A local average in the hard-core lattice gas on a two-dimensional net with coordination 5 and 6

The infinite net has sites A, B and C in each cell (x,y). The bonds are A–B, A–B(−1,0), A–C, A–C(0,−1), A–C(−1,−1), B–C, B–C(1,0), B–C(0,−1) and their translates, where a bare letter means cell 0. Each site holds n = 0 or 1 particles. The Boltzmann weight has a factor (1 − nᵢnⱼ) for each bond. Bound ⟨nᵢ⟩ on site B, averaged over the lattice's symmetries, in any periodic Gibbs state.

Bounds are rounded outwards (lower ones down, upper ones up), and the gaps between them come from the printed numbers.

Averaging over lattice symmetries keeps a state Gibbs. In a Gibbs state any finite set of free sites has Boltzmann probabilities given its boundary (the Dobrushin–Lanford–Ruelle equations), but the boundary's distribution is unknown. So any quantity's average lies between its least and greatest conditional mean, and terms that average to zero by symmetry may be added to it first. The tables give these conditional means, with one boundary state for each distinct row of means, and in each ⟨X⟩ is the wanted average. Boundary states that break an exclusion, or leave the free sites no allowed state, cannot occur and are left out.

Let site 0 = A be free, with the boundary 1 = B, 2 = B(−1,0), 3 = C, 4 = C(0,−1), 5 = C(−1,−1). Take X = n₀ and Y = (n₁ + n₂)/2. By symmetry ⟨X⟩ = ⟨Y⟩.
boundary | odds 0:1 | X | Y | X − (X − Y) | X − (1/3)(X − Y)
00000 | 1:1 | 1/2 | 0 | 0 | 1/3
00001 | 1:0 | 0 | 0 | 0 | 0
01000 | 1:0 | 0 | 1/2 | 0.500 | 0.167
11000 | 1:0 | 0 | 1 | 1.000 | 1/3
X − (X − Y) is least at 00000 and 00001, so ⟨X⟩ ≥ 0. X − (1/3)(X − Y) is greatest at 00000 and 11000, so ⟨X⟩ ≤ 1/3.

Let sites 0 = B(−1,0) and 1 = A be free, with the boundary 2 = A(−1,0), 3 = C(−1,0), 4 = C, 5 = C(−1,−1), 6 = B, 7 = C(0,−1). Take X = (n₀ + n₁)/2 and Y = (n₂ + n₆)/2. By symmetry ⟨X⟩ = ⟨Y⟩.
boundary | odds 00:01:10 | X | Y | X − (X − Y) | X − (1/7)(X − Y)
000000 | 1:1:1 | 1/3 | 0 | 0 | 2/7
000001 | 1:0:1 | 1/4 | 0 | 0 | 0.214
000010 | 1:0:1 | 1/4 | 1/2 | 0.500 | 2/7
000100 | 1:0:0 | 0 | 0 | 0 | 0
000110 | 1:0:0 | 0 | 1/2 | 0.500 | 0.071
100010 | 1:0:0 | 0 | 1 | 1.000 | 0.143
X − (X − Y) is least at 000000, 000001 and 000100, so ⟨X⟩ ≥ 0. X − (1/7)(X − Y) is greatest at 000000 and 000010, so ⟨X⟩ ≤ 2/7.

Using every such identity gives a linear program for the boundary states' probabilities. Each row below adds one set of free sites, which replaces any that it contains. Gaps are relative to |⟨nᵢ⟩|, which is 0.204 at the last row's midpoint.
region added | unknowns | ⟨nᵢ⟩ ≥ | ⟨nᵢ⟩ ≤ | gap | time
each single site | 20 | 0.000 | 0.334 | 164% | 0.02 s
B(−1,0), A | 26 | 0.000 | 0.286 | 140% | 0.02 s
A, C | 42 | 0.000 | 0.261 | 128% | 0.04 s
C(−1,−1), A | 97 | 0.171 | 0.228 | 28% | 0.1 s
A, B, A(1,0) | 112 | 0.186 | 0.228 | 21% | 0.1 s
A, C, B(0,1) | 112 | 0.186 | 0.228 | 21% | 0.1 s
B(−1,0), A, B, A(1,0) | 137 | 0.186 | 0.223 | 18% | 0.1 s
A, B, A(1,0), B(1,0), A(2,0) | 192 | 0.188 | 0.223 | 17% | 0.2 s
B(−1,0), A, B, A(1,0), B(1,0), A(2,0) | 292 | 0.188 | 0.222 | 17% | 0.3 s
B(−1,0), A, B, C, A(0,1), B(0,1), A(1,1) | 265 | 0.1992 | 0.2082 | 4.4% | 0.2 s

In row 10, the range is [0.0000, 0.4001] from one region and its own symmetries alone, [0.0000, 0.2340] with identities between single sites and [0.1985, 0.2093] with those between pairs. The largest shifts, in total variation, that each neighbour alone can cause in a site's distribution sum to as much as 6×1/2 = 3.00, so Dobrushin's criterion does not apply. With an added weight w^(nᵢ) for each site, row 10 gives [0.1854, 0.1908] at w = 4/5, [0.1910, 0.1977] at w = 7/8, [0.2070, 0.2191] at w = 8/7 and [0.2121, 0.2266] at w = 5/4.